XY network of five spins with a staggered mode

With Pauli matrices X, Y, Z, and no cut-off on the quanta, whose energy is the unit,
H = h + a†a + gV(a + a†), g = 0.5,
h = Z₁ + Z₂ + Z₃ + Z₄ + Z₅ − 0.5(X₁X₂ + Y₁Y₂ + X₁X₄ + Y₁Y₄ + X₂X₃ + Y₂Y₃ + X₂X₅ + Y₂Y₅ + X₃X₄ + Y₃Y₄ + X₄X₅ + Y₄Y₅),
V = Z₁ − Z₂ + Z₃ − Z₄ + Z₅.
Enclose the lowest energy E.

Bounds are rounded outwards (lower ones down, upper ones up). Gaps come from the printed numbers.

h has the lowest level −5.449. With |A|² = A†A, dropping |a + gV|² leaves h − 0.25V² ≥ −8.338, where
V² = 5 − 2(Z₁Z₂ − Z₁Z₃ + Z₁Z₄ − Z₁Z₅ + Z₂Z₃ − Z₂Z₄ + Z₂Z₅ + Z₃Z₄ − Z₃Z₅ + Z₄Z₅).
The bound ignores the commutators
C = [h, V] = −2i(X₁Y₂ − Y₁X₂ + X₁Y₄ − Y₁X₄ − X₂Y₃ + Y₂X₃ − X₂Y₅ + Y₂X₅ + X₃Y₄ − Y₃X₄ − X₄Y₅ + Y₄X₅),
D = [V, C] = 8(X₁X₂ + Y₁Y₂ + X₁X₄ + Y₁Y₄ + X₂X₃ + Y₂Y₃ + X₂X₅ + Y₂Y₅ + X₃X₄ + Y₃Y₄ + X₄X₅ + Y₄Y₅),
C†C = 48 − 8(Z₁Z₂ + Z₁Z₄ + Z₂Z₃ + Z₂Z₅ + Z₃Z₄ + Z₄Z₅) + 16(X₁X₃ + Y₁Y₃ + X₁X₅ + Y₁Y₅ + X₃X₅ + Y₃Y₅) + 24(X₂X₄ + Y₂Y₄) − 8(X₁X₂Y₃Y₄ + X₁Y₂Y₃X₄ + Y₁X₂X₃Y₄ + Y₁Y₂X₃X₄ + X₁X₂Y₄Y₅ + X₁Y₂X₄Y₅ + Y₁X₂Y₄X₅ + Y₁Y₂X₄X₅ + X₂X₃Y₄Y₅ + X₂Y₃Y₄X₅ + Y₂X₃X₄Y₅ + Y₂Y₃X₄X₅) + 16(X₁Y₂X₃Y₄ + Y₁X₂Y₃X₄ + X₁Y₂Y₄X₅ + Y₁X₂X₄Y₅ + X₂Y₃X₄Y₅ + Y₂X₃Y₄X₅).

Eigenstates have ⟨[H, Va]⟩ = ⟨(C − V)a − gV²⟩ = 0. Adding cg times this and its adjoint turns the square into |a + g(1 − c)V − gcC|², and leaves h − g²[(1 + c²)V² − c(1 − c)D + c²C†C]. Its lowest level, a lower bound on E for any c, is at least −8.116 at c = 0.03, −8.018 at 0.05, −7.962 at 0.1, −8.213 at 0.15 and −8.827 at 0.2 (near the best of eleven values tried, 10 ms in all). For c = 0.1 the operator is
h − 0.2525V² + 0.0225D − 0.0025C†C = −1.3825 + Z₁ + Z₂ + Z₃ + Z₄ + Z₅ − 0.32(X₁X₂ + Y₁Y₂ + X₁X₄ + Y₁Y₄ + X₂X₃ + Y₂Y₃ + X₂X₅ + Y₂Y₅ + X₃X₄ + Y₃Y₄ + X₄X₅ + Y₄Y₅) + 0.525(Z₁Z₂ + Z₁Z₄ + Z₂Z₃ + Z₂Z₅ + Z₃Z₄ + Z₄Z₅) − 0.04(X₁X₃ + Y₁Y₃ + X₁X₅ + Y₁Y₅ + X₃X₅ + Y₃Y₅) − 0.505(Z₁Z₃ + Z₁Z₅ + Z₂Z₄ + Z₃Z₅) − 0.06(X₂X₄ + Y₂Y₄) + 0.02(X₁X₂Y₃Y₄ + X₁Y₂Y₃X₄ + Y₁X₂X₃Y₄ + Y₁Y₂X₃X₄ + X₁X₂Y₄Y₅ + X₁Y₂X₄Y₅ + Y₁X₂Y₄X₅ + Y₁Y₂X₄X₅ + X₂X₃Y₄Y₅ + X₂Y₃Y₄X₅ + Y₂X₃X₄Y₅ + Y₂Y₃X₄X₅) − 0.04(X₁Y₂X₃Y₄ + Y₁X₂Y₃X₄ + X₁Y₂Y₄X₅ + Y₁X₂X₄Y₅ + X₂Y₃X₄Y₅ + Y₂X₃Y₄X₅).

The adiabatic bound works with the coordinate q = (a + a†)/2 instead. The zero-point energy of an oscillator of frequency κ gives a†a ≥ (1 − κ²)q² − (1 − κ)/2, and what is left can be minimized at each q. The lowest level of h + qV is concave in q, so it lies above its chords, and its slope is at most 5 in size. At q = −3.2, −2.8, …, 3.2 it is at least −15.464, −13.528, −11.612, −9.728, −7.895, −6.153, −5.251, −5.177, −5.45, −5.977, −6.726, −8.153, −9.895, −11.728, −13.612, −15.528, −17.464. With κ = 0.05 the worst piece is −2.308 − 4.71q + 0.9975q² − 0.475, at q ≈ 2.361, so E ≥ −8.343. A finer and wider grid gives −8.342 at κ = 0.05, and a coherent state at q = 2.4 gives E ≤ −7.851.

Ritz gives −5.832 with 1 quantum, −6.044 with 2, −6.782 with 4, −7.645 with 8 and −7.87723 with 16. From below, E ≥ x if every 32×32 pivot Fₙ = h + n − x − (n + 1)g²VFₙ₊₁⁻¹V is positive, where a completed square shows Fₙ ≥ n/2 for large n. With that and Ritz at 40 quanta, E is in [−7.8780370, −7.8780369] (90 ms). Relative to the shift from h's level (≈ 2.43) the gaps are 19% (square), 3.5% (commutator) and 19% (adiabatic).

uncertified means | h | V² | D | C†C
lowest level at c = 0 | −3.22 | 20.46 | 35.56 | 74.11
at c = 0.1 | −2.29 | 23.35 | 20.72 | 94.78
Ritz state, with ⟨a†a⟩ ≈ 5.6 | −2.26 | 23.35 | 20.21 | 96.14

As g varies, with the lower bounds on the left:
g | square | commutator (c) | adiabatic (κ) | E | coherent state
0.125 | −5.529 | −5.486 (0.15) | −5.594 (0.85) | [−5.477, −5.476] | −5.465
0.25 | −5.775 | −5.607 (0.15) | −5.791 (0.65) | [−5.571, −5.570] | −5.527
0.375 | −6.357 | −5.862 (0.15) | −6.121 (0.2) | [−5.788, −5.787] | −5.700
0.5 | −8.338 | −7.962 (0.1) | −8.342 (0.05) | [−7.879, −7.878] | −7.851
0.75 | −15.521 | −15.368 (0.03) | −15.830 (0) | [−15.335, −15.334] | −15.328
1 | −26.253 | −26.167 (0.02) | −26.651 (0) | [−26.152, −26.151] | −26.149